Four particles with a Gaussian well in two dimensions: the lowest level of each permutation symmetry

Four particles of equal mass move in the two-dimensional continuum at zero total momentum, with H = Σpᵢ²/2m + Σv(rᵢⱼ) over 6 pairs and v(r) = −8 exp(−r²). Units are ħ = m = 1. Functions of their positions are sorted by Young diagrams, from the symmetric [4] to the antisymmetric [1,1,1,1]. Bound the bottom E of the spectrum for each diagram. Which orderings follow?

Bounds and ranges are rounded outwards (lower ends down, upper ends up). Gaps come from the printed numbers.

Pairs. At zero total momentum H is the sum over pairs of ap² + v with a = 2/4 (Hall–Post), so an even pair is above that operator's lowest even level, and an odd pair above its lowest odd one (0 if there is none). These are at least −4.517 and −1.651. On average, even pairs outnumber odd ones by the diagram's content, Σ(column − row).
Stars. H is also half the sum, over each choice of a central particle, of the others moving independently around it in ap² + v with a = 1/3 (Lévy-Leblond). They must fill its levels as if each column of the diagram were one kind of fermion. Let Fₙ be the sum of the lowest n states; labels such as 1p count the levels within a partial wave. A column of length n then contributes [(4 − n)Fₙ + nFₙ₋₁]/2. The lowest states are at or above −5.077 (1s) and −2.545 (1p ×2).
diagram | content | even, odd pairs | pairs: E ≥
[4] | 6 | 6, 0 | −27.11
[3,1] | 2 | 4, 2 | −21.37
[2,2] | 0 | 3, 3 | −18.51
[2,1,1] | −2 | 2, 4 | −15.64
[1,1,1,1] | −6 | 0, 6 | −9.91
Stars beat pairs for none of these; for [1,1,1,1] they give 2 F₃ ≥ −20.34.

Upper bounds come from one determinant for each column, a product that has exactly that symmetry because the columns fill nested sets of oscillator orbitals, the lowest being exp(−r²/2s), filled in the order x, y, xx, xy, …. With Q quanta, their internal kinetic energy is (Q + 3)/2s, and their potential energy is a sum of Talmi integrals Iₖ, the means of v in the densities r²ᵏ exp(−r²/2s). As v is concave in r², any tangent α + λr² lies above it, and that solvable problem bounds E from the same side (envelope theory). The gap to the best lower bound is relative to the size of the lower bound.
diagram | Q | ⟨V⟩ | s | E ≤ | envelope: E ≤ | gap
[4] | 0 | 6I₀ | 0.167 | −26.99 | −25.57 | 0.44%
[3,1] | 1 | 4I₀ + 2I₁ | 0.184 | −21.07 | −18.84 | 1.4%
[2,2] | 2 | (11/4)I₀ + (5/2)I₁ + (3/4)I₂ | 0.204 | −15.60 | −12.54 | 16%
[2,1,1] | 2 | 2I₀ + 4I₁ | 0.199 | −15.25 | −12.54 | 2.5%
[1,1,1,1] | 4 | (25/4)I₁ − (5/2)I₂ + (9/4)I₃ | 0.258 | −5.85 | −1.37 | 41%

What follows. The bounds order 9 of the 10 pairs of diagrams, through chains of these steps: [4] is below [3,1]; [3,1] is below [2,2] and [2,1,1]; [2,2] and [2,1,1] are below [1,1,1,1]. The step from [4] to [3,1] costs between 5.62 and 6.04.